A wire network of nine cells at flux 1/6 per square

1 · · ·
2 · 3 4
5 6 7 ·
8 9 · ·

Equal digits mark the unit squares of one cell, and thin wires follow the cells' outlines. With f = 1/6 flux quanta per square, bound the lowest eigenvalue λ of (−i d/ds − a)², where a is the vector potential along a wire and junctions are Kirchhoff. In a superconductor, λ sets the Little–Parks shift of Tc.

Bounds are rounded outwards (lower ones down, upper ones up). Percentages come from the printed bounds.

From the picture's lower left corner, the junctions are at A(0, 3), B(1, 3), C(3, 3), D(0, 2), E(1, 2), F(2, 2), G(3, 2), H(0, 1), I(1, 1), J(2, 1), K(1, 0). A ring of length P whose flux is δ from an integer costs at least (2πδ/P)². Share out each wire's kinetic energy among rings:

cells enclosed | wires | P | flux | level | share | share×level ≥
1 | AB AB′ | 4 | 1/6 | π²/144 | 1/2 | 0.0342
4 | CG CG′ | 4 | 1/6 | π²/144 | 1/2 | 0.0342
9 | IJ IK JK | 4 | 1/6 | π²/144 | 1/2 | 0.0342
1, 2 | AB′ AD BE DE | 6 | 1/3 | π²/81 | 1/2 | 0.0609
3, 4 | CF CG′ FG | 6 | 1/3 | π²/81 | 1/2 | 0.0609
3, 7 | CF CG FJ GJ | 6 | 1/3 | π²/81 | 1/2 | 0.0609
2, 5, 8 | AB AD BE DH EI HK IK | 8 | 1/2 | π²/64 | 1/2 | 0.0771
5, 6, 7 | DE DH EF FG GJ HI IJ | 8 | 1/2 | π²/64 | 1/2 | 0.0771
6, 8, 9 | EF EI FJ HI HK JK | 8 | 1/2 | π²/64 | 1/2 | 0.0771

No wire's shares may exceed 1 in all, and each wire collects share×level from every ring through it. The phase θ is for later.

wire | cells beside it | ℓ | θ = 2πf∫x dy | share used | cost per probability
AB | 1, 2 | 1 | 0 | 1 | 0.0342 + 0.0771 = 0.1113
AB′ | 1 | 3 | −π/3 | 1 | 0.0342 + 0.0609 = 0.0951
AD | 2 | 1 | 0 | 1 | 0.0609 + 0.0771 = 0.1380
BE | 2 | 1 | −π/3 | 1 | 0.0609 + 0.0771 = 0.1380
CF | 3 | 2 | −2π/3 | 1 | 0.0609 + 0.0609 = 0.1218
CG | 3, 4 | 1 | −π | 1 | 0.0342 + 0.0609 = 0.0951
CG′ | 4 | 3 | −4π/3 | 1 | 0.0342 + 0.0609 = 0.0951
DE | 2, 5 | 1 | 0 | 1 | 0.0609 + 0.0771 = 0.1380
DH | 5 | 1 | 0 | 1 | 0.0771 + 0.0771 = 0.1542
EF | 6 | 1 | 0 | 1 | 0.0771 + 0.0771 = 0.1542
EI | 5, 6 | 1 | −π/3 | 1 | 0.0771 + 0.0771 = 0.1542
FG | 3, 7 | 1 | 0 | 1 | 0.0609 + 0.0771 = 0.1380
FJ | 6, 7 | 1 | −2π/3 | 1 | 0.0609 + 0.0771 = 0.1380
GJ | 7 | 2 | −π | 1 | 0.0609 + 0.0771 = 0.1380
HI | 5, 8 | 1 | 0 | 1 | 0.0771 + 0.0771 = 0.1542
HK | 8 | 2 | 0 | 1 | 0.0771 + 0.0771 = 0.1542
IJ | 6, 9 | 1 | 0 | 1 | 0.0342 + 0.0771 = 0.1113
IK | 8, 9 | 1 | −π/3 | 1 | 0.0342 + 0.0771 = 0.1113
JK | 9 | 2 | −2π/3 | 1 | 0.0342 + 0.0771 = 0.1113

The cheapest wire bounds the whole, so λ ≥ 0.0951, set by AB′, CG and CG′. From above, London's trial state has constant modulus. If its phase winds (0, 0, 0, 0, 0, 0, 0, 0, 0) times around the cells, its loop currents 2πj obey Kirchhoff's equations, with lengths as resistances and winding − flux as the source:

4j₁ − j₂ = −1/6
−j₁ + 4j₂ − j₅ = −1/6
4j₃ − j₄ − j₇ = −1/6
−j₃ + 4j₄ = −1/6
−j₂ + 4j₅ − j₆ − j₈ = −1/6
−j₅ + 4j₆ − j₇ − j₉ = −1/6
−j₃ − j₆ + 4j₇ = −1/6
−j₅ + 4j₈ − j₉ = −1/6
−j₆ − j₈ + 4j₉ = −1/6

Thus j ≈ (−0.0633, −0.0865, −0.0798, −0.0616, −0.1161, −0.1170, −0.0909, −0.0943, −0.0945), and Σj×(right side) ≈ 0.1340. Times 4π², over the total length 27, this gives λ ≤ 0.1960. The windings (0, 0, 0, 0, 0, 1, 0, 0, 0) give the next-lowest value, 0.3198.

Solving on each wire gives an exact count. The levels below k² number Σ⌊kℓ/π⌋ plus the negative pivots of the Hermitian matrix with diagonal Σ cot kℓ and off-diagonals −Σexp(iθ)/sin kℓ.

Here every kℓ is below π, so only the pivots count.

k | pivots, A to K | count
0.4239 | 4.74, 2.73, 3.41, 4.48, 4.59, 5.72, 1.30, 3.09, 4.35, 0.456, 0.0013 | 0
0.424 | 4.74, 2.72, 3.41, 4.48, 4.58, 5.72, 1.30, 3.09, 4.34, 0.446, −0.026 | 1

The count gives 0.179691 ≤ λ ≤ 0.179776. The rings reach 53% of that upper bound, and London's exceeds it by 9.0%.

The three methods at this and other fields:

flux f | rings' bound, best shares | λ | London's bound | windings
1/20 | 0.0100 | 0.0175 to 0.0176 | 0.0177 | (0, 0, 0, 0, 0, 0, 0, 0, 0)
1/10 | 0.0391 | 0.0692 to 0.0693 | 0.0706 | (0, 0, 0, 0, 0, 0, 0, 0, 0)
1/6 | 0.101 | 0.179691 to 0.179776 | 0.196 | (0, 0, 0, 0, 0, 0, 0, 0, 0)
1/5 | 0.127 | 0.230 to 0.231 | 0.283 | (0, 0, 0, 0, 0, 0, 0, 0, 0)
3/10 | 0.154 | 0.388 to 0.389 | 0.485 | (0, 0, 0, 0, 0, 1, 0, 0, 0)
2/5 | 0.207 | 0.461 to 0.462 | 0.585 | (0, 0, 1, 0, 1, 0, 0, 0, 1)
1/2 | 0.323 | 0.448 to 0.449 | 0.559 | (0, 1, 1, 0, 0, 1, 0, 1, 0)